Ranking 4 shapes of H₆⁵⁺

Shape I: Sites 1–6 are fixed at (0,0,0), (0,1,1), (0,2,0), (1,1,2), (2,0,2) and (2,2,2), in units of 2.2/√2.
Shape II: Sites 1–6 are fixed at (0,2,2), (1,0,1), (1,1,0), (1,2,1), (2,0,2) and (3,1,2), in units of 2.2/√2.
Shape III: Sites 1–6 are fixed at (0,1,0), (1,0,0), (1,2,0), (2,1,0), (2,2,1) and (3,3,1), in units of 2.2/√2.
Shape IV: Sites 1–6 are fixed at (0,0,1), (0,1,0), (0,2,1), (1,1,1), (1,2,2) and (2,2,1), in units of 2.2/√2.
Each site holds a proton. An electron in ℝ³ has H = −½Δ − Σ Zᵢ/rᵢ in atomic units, Zᵢ being the 6 charges and rᵢ its distances to them. How do I, II, III and IV rank by the ground energy E, and by E + U with the nuclear repulsion U?

Bounds are rounded outwards (lower ones down, upper ones up). Differences and the percentage come from the printed bounds.

First, each one's point group, its repulsion, and the upper bound from an atomic orbital exp(−Zᵢrᵢ) on the best site:
I (C₂v): U = 5/2.2 + 2/√9.68 + 4/√14.52 + 2/4.4 + 2/√29.04 is in [4.7909, 4.7910]. Site 2 feels the potential 3/2.2 + 2/3.81 ≈ 1.89, and gives E ≤ −2.33.
II (C₁): U = 5/2.2 + 1/√9.68 + 6/√14.52 + 2/4.4 + 1/√24.2 is in [4.8265, 4.8266]. Site 2 feels the potential 2/2.2 + 1/3.11 + 2/3.81 ≈ 1.76, and gives E ≤ −2.21.
III (Cs): U = 7/2.2 + 2/√9.68 + 4/√14.52 + 2/√33.88 is in [5.2179, 5.2180]. Site 3 feels the potential 3/2.2 + 1/3.11 + 1/3.81 ≈ 1.95, and gives E ≤ −2.39.
IV (C₂): U = 9/2.2 + 2/√9.68 + 3/√14.52 + 1/4.4 is in [5.7483, 5.7484]. Site 4 feels the potential 5/2.2 ≈ 2.27, and gives E ≤ −2.68.

By Lieb's monotonicity theorem, E can't fall if none of the 15 distances shrinks.
E(IV) ≤ E(I): going from one to the other stretches R₁₄ from 2.2 to 3.81, R₁₅ from 3.81 to 4.4, R₁₆ from 4.4 to 5.39, R₃₄ from 2.2 to 3.81, R₃₅ from 2.2 to 5.39, R₃₆ from 3.11 to 4.4 and 1 more.
E(IV) ≤ E(II): sending IV's sites 1–6 to II's 1, 3, 2, 4, 5, 6 stretches R₁₂ from 2.2 to 3.81, R₁₃ from 3.11 to 3.81, R₁₅ from 3.81 to 4.4, R₁₆ from 4.4 to 4.92, R₂₆ from 3.81 to 4.4, R₃₄ from 2.2 to 3.11 and 3 more.
E(IV) ≤ E(III): sending IV's sites 1–6 to III's 1, 2, 4, 3, 5, 6 stretches R₁₆ from 4.4 to 5.82, R₂₄ from 2.2 to 3.11, R₂₆ from 3.81 to 5.82, R₃₆ from 3.11 to 3.81 and R₄₆ from 2.2 to 3.81.

Write E = −k²/2. Relative to −½Δ + k²/2, each k/rᵢ has the eigenvalue 1/n on the nth shell of Sturmians (hydrogen orbitals with exponent k) about its site. Raising these to 1/(N+1) past shell N can only strengthen the attraction, and dropping them only weaken it, so finite matrices enclose E (Birman–Schwinger). The table has these enclosures, and how many of the 6 pairs they order.
N | I | II | III | IV | by E | by E+U | time
2 | [−3.65, −1.44] | [−3.64, −1.44] | [−3.68, −1.63] | [−3.71, −1.78] | 0 | 0 | 80 ms
4 | [−2.62, −2.20] | [−2.59, −2.19] | [−2.78, −2.40] | [−2.96, −2.71] | 2 | 2 | 0.1 s
6 | [−2.529, −2.451] | [−2.497, −2.433] | [−2.707, −2.635] | [−2.913, −2.877] | 5 | 5 | 0.3 s
8 | [−2.515, −2.488] | [−2.484, −2.459] | [−2.695, −2.671] | [−2.905, −2.888] | 6 | 6 | 1.7 s

With the best bounds above, the differences in E are III − IV in [0.193, 0.234], I − III in [0.156, 0.207] and II − I in [0.004, 0.056]. So IV < III < I < II. The widest enclosure is 6.7% of the least difference between IV and II, 0.404. Despite a smaller U, I binds the electron better than II. The differences in E + U are II − I in [0.039, 0.092], III − II in [0.155, 0.205] and IV − III in [0.296, 0.338]. So I < II < III < IV.